Classical Heisenberg spins on the pyrochlore lattice, with J₁, J₂, J₃ and J₄

The infinite pyrochlore lattice has sites (0,0,0), (1,1,0), (1,0,1), (0,1,1), repeated with periods (2,2,0), (2,0,2) and (0,2,2), with metric R² = x² + y² + z². Each site has a classical unit vector S in three dimensions, and H = Σ J Sᵢ·Sⱼ, counting each pair once, with couplings labelled by symmetry class.

class | R² | example | pairs per site
1 | 2 | (0,0,0) to (1,1,0) | 3
2 | 6 | (0,0,0) to (2,−1,1) | 6
3 | 8 | (0,0,0) to (−2,2,0), no site at its midpoint | 3
4 | 10 | (0,0,0) to (−3,1,0) | 6

Bound the ground-state energy per site, E₀, for (J₁, J₂, J₃, J₄) = (−6, 2, 1, 2), (6, 1, 2, 1), (−20, 2, −8, 1) and (5, 2, 2, 1).

Decimal bounds are rounded outwards (lower ones down, upper ones up). The field that saturates the spins is rounded up, and gaps come from the printed bounds.

The Luttinger–Tisza method relaxes |S| = 1 on every site to ⟨|S|²⟩ = 1 on average. The energy is then a quadratic form in Fourier modes, so E₀ ≥ min λ(k), where λ is the lowest eigenvalue of Λ = ½ Σ J e^(ik·r), summed over the separations r from one sublattice to another. Here k·r = ux + vy + wz, and the sublattices are those of (0,0,0), (0,1,1), (1,0,1) and (1,1,0). The nonzero upper entries are
Λ₁₁ = J₃(cos(2u−2w) + cos(2u−2v) + cos(2v−2w))
Λ₁₂ = J₁ cos(v+w) + J₂(cos(2u+v−w) + cos(2u−v+w)) + J₄(cos(3v−w) + cos(v−3w))
Λ₁₃ = J₁ cos(u+w) + J₂(cos(u+2v−w) + cos(u−2v−w)) + J₄(cos(3u−w) + cos(u−3w))
Λ₁₄ = J₁ cos(u+v) + J₂(cos(u−v+2w) + cos(u−v−2w)) + J₄(cos(3u−v) + cos(u−3v))
Λ₂₂ = J₃(cos(2u+2v) + cos(2u+2w) + cos(2v−2w))
Λ₂₃ = J₁ cos(u−v) + J₂(cos(u+v+2w) + cos(u+v−2w)) + J₄(cos(3u+v) + cos(u+3v))
Λ₂₄ = J₁ cos(u−w) + J₂(cos(u+2v+w) + cos(u−2v+w)) + J₄(cos(3u+w) + cos(u+3w))
Λ₃₃ = J₃(cos(2u+2v) + cos(2u−2w) + cos(2v+2w))
Λ₃₄ = J₁ cos(v−w) + J₂(cos(2u+v+w) + cos(2u−v−w)) + J₄(cos(3v+w) + cos(v+3w))
Λ₄₄ = J₃(cos(2u+2w) + cos(2u−2v) + cos(2v+2w))

Symmetric points of the zone, with some exact eigenvalues, are:
k₁ = (0°, 0°, 0°): 3J₃ − J₁ − 2J₂ − 2J₄ (×3), 3J₁ + 6J₂ + 3J₃ + 6J₄
k₂ = (90°, 0°, 0°): 2J₂ − J₁ − J₃ − 2J₄ (×2), J₁ − 2J₂ − J₃ + 2J₄ (×2)
k₃ = (90°, 45°, 0°): J₁ − 2J₂ − J₃ (×2), 2J₂ − J₁ − J₃ (×2)
k₄ = (45°, 45°, 45°): 2J₁ − J₃ − 4J₄, 2J₄ − J₁ − J₃ (×2), 3J₃

For (−6, 2, 1, 2), in terms of each class's mean C = ⟨Sᵢ·Sⱼ⟩, the energy per site is E = −18C₁ + 12C₂ + 3C₃ + 12C₄ ≥ −45. A squared sum of the spins a, b, c, … of a cluster is never negative, and averaging it over the cluster's symmetry images constrains these means. Brackets give the classes of its pairs. Elaborate squares can do better than simple ones, but are listed only where they match the best bound from λ.
On the regular hexagon a (1,1,0), b (2,2,0), c (1,0,1), d (3,2,1), e (2,0,2), f (3,1,2) [ab, ac, bd, ce, df, ef in class 1; ad, ae, bc, bf, cf, de in 2; af, be, cd in 3], ⟨|a − b − c + d + e − f|²⟩ = 6 − 12C₁ + 12C₂ − 6C₃, so L₁ = 1 − 2C₁ + 2C₂ − C₃ ≥ 0.
On the rectangle a (2,−2,0), b (3,−1,0), c (0,0,0), d (1,1,0) [ab, cd in 1; ac, bd in 3; ad, bc in 4], ⟨|a − b − c + d|²⟩ = 4 − 4C₁ − 4C₃ + 4C₄, so L₂ = 1 − C₁ − C₃ + C₄ ≥ 0.
On the tetrahedron a (3,−1,0), b (2,2,0), c (1,0,1), d (4,1,1) [ac, ad, bc, bd in 2; ab, cd in 4], ⟨|a + b + c + d|²⟩ = 4 + 8C₂ + 4C₄, so L₃ = 1 + 2C₂ + C₄ ≥ 0.
On the rectangle a (−2,1,−1), b (0,0,0), c (−2,2,0), d (0,1,1) [ac, bd in 1; ab, cd in 2; ad, bc in 3], ⟨|b + c − a − d|²⟩ = 4 − 4C₁ − 4C₂ + 4C₃, so L₄ = 1 − C₁ − C₂ + C₃ ≥ 0. So E + 261/11 = (27/11)L₁ + (42/11)L₂ + (90/11)L₃ + (102/11)L₄ ≥ 0.
In floating point, λ = 1, −7, −11, −21 at the symmetric points. The least found is −21, at k₄. A grid of N steps along each reciprocal period misses at most B(2π/N)²/8, where B sums bounds on Λ's second derivatives in those phases. With B = 105/2, the grids N = 8, 64, 8192 (refined only where needed, in interval arithmetic) each have the least λ = −21, and so prove E₀ ≥ −25.1, −21.064, −21.0001, in 0.8 s. The eigenvector at (45°, 45°, 45°) would need |S|² = (0, 4/3, 4/3, 4/3) on the sublattices.
Coplanar spins at azimuth k·r + φ on the site at r (one φ for each sublattice), with k = (47°, 47°, 47°), φ = (0°, 0°, 0°, 0°), all at polar angle 90° (as whenever none is given), have C = (0.46512, −0.03245, 0.00487, −0.53001) and E ≤ −15.1070. Noncoplanar spins, optimized in the 32-site cell with periods (4,4,0), (4,0,4), (0,4,4) (directions not listed), have C = (0.65825, 0, −0.33333, −0.65825) and E ≤ −20.7474. So −21.0001 ≤ E₀ ≤ −20.7474. Relative to the size of the upper bound, the gaps were 117% (bonds), 14% (squares) and 1.2% (Luttinger–Tisza). The lower bound used only ⟨|S|²⟩ = 1, so it holds for every mode. The uniform mode has eigenvalue 9, so at magnetization M, E ≥ −21.0001 + 30.0001M², and a field h ≥ 60.01, which adds −hM, saturates the spins.

For (6, 1, 2, 1), E = 18C₁ + 6C₂ + 6C₃ + 6C₄ ≥ −36.
On the regular tetrahedron a (0,0,0), b (1,1,0), c (1,0,1), d (0,1,1) [all pairs in class 1], ⟨|a + b + c + d|²⟩ = 4 + 12C₁, so L₅ = 1 + 3C₁ ≥ 0.
On a (2,0,−2), b (3,0,−1), c (2,−2,0), d (3,−1,0), e (0,0,0), f (1,1,0), g (1,0,1) [ab, bd, cd, ef, eg, fg in 1; ad, af, bc, bf, cg, dg in 2; ac, ae, bg, ce, df in 3; ag, be, cf, de in 4], ⟨|a + b + c + d + 2e + f + g|²⟩ = 10 + 16C₁ + 12C₂ + 14C₃ + 12C₄, so L₆ = 5 + 8C₁ + 6C₂ + 7C₃ + 6C₄ ≥ 0.
On a (3,−1,0), b (4,0,0), c (1,1,0), d (2,2,0), e (2,−1,1), f (1,0,1), g (4,1,1), k (3,2,1) [ab, ae, bg, cd, cf, dk, ef, gk in 1; af, ag, be, bk, ce, ck, df, dg in 2; ac, bd, eg, fk in 3; ad, ak, bc, bf, cg, de, ek, fg in 4], ⟨|a + b + c + d + e + f + g + k|²⟩ = 8 + 16C₁ + 16C₂ + 8C₃ + 16C₄, so L₇ = 1 + 2C₁ + 2C₂ + C₃ + 2C₄ ≥ 0. So E + 8 = (7/2)L₅ + (3/4)L₆ + (3/4)L₇ ≥ 0.
Here λ = −4, −8, −6, −6 at the symmetric points. The least found is −8, at k₂.
Coplanar spins with k = (90°, 0°, 0°), φ = (0°, 180°, 180°, 0°) have C = (−1/3, 1/3, −1/3, −1/3) and E = −8. So E₀ = −8. The gaps were 350% (bonds) and 0 (squares).

For (−20, 2, −8, 1), E = −60C₁ + 12C₂ − 24C₃ + 6C₄ ≥ −102. Better, E + 66 = 6L₁ + 6L₂ + 42(1 − C₁) + 12(1 − C₃) ≥ 0.
Here λ = −66, −14, −16, −36 at the symmetric points. The least found is −66, at k₁.
Collinear spins with k = (0°, 0°, 0°), φ = (0°, 0°, 0°, 0°) have C = (1, 1, 1, 1) and E = −66. So E₀ = −66. The gaps were 55% (bonds) and 0 (squares).

For (5, 2, 2, 1), E = 15C₁ + 12C₂ + 6C₃ + 6C₄ ≥ −39.
On a (1,1,0), b (2,2,0), c (1,0,1), d (0,1,1), e (3,2,1), f (2,3,1), g (2,0,2), k (3,1,2), l (0,2,2), m (1,3,2), o (2,1,3), p (1,2,3) [ab, ac, ad, be, bf, cd, cg, dl, ef, ek, fm, gk, go, ko, lm, lp, mp, op in 1; ae, af, ag, al, bc, bd, bk, bm, ck, cl, co, dg, dm, dp, eg, em, eo, fk, fl, fp, gp, kp, lo, mo in 2; ak, am, bg, bl, ce, cp, df, do, ep, fo, gl, km in 3; ao, ap, bo, bp, cf, cm, de, dk, el, fg, gm, kl in 4], ⟨|a + b + c + d + e + f + g + k + l + m + o + p|²⟩ = 12 + 36C₁ + 48C₂ + 24C₃ + 24C₄, so L₈ = 1 + 3C₁ + 4C₂ + 2C₃ + 2C₄ ≥ 0. So E + 5 = 2L₅ + 3L₈ ≥ 0.
Here λ = −5, −5, −3, −5 at the symmetric points. The least found is −5, at k₁, k₂ and k₄.
Collinear spins with k = (0°, 0°, 0°), φ = (0°, 180°, 0°, 180°) have C = (−1/3, −1/3, 1, −1/3) and E = −5. So E₀ = −5. The gaps were 680% (bonds) and 0 (squares).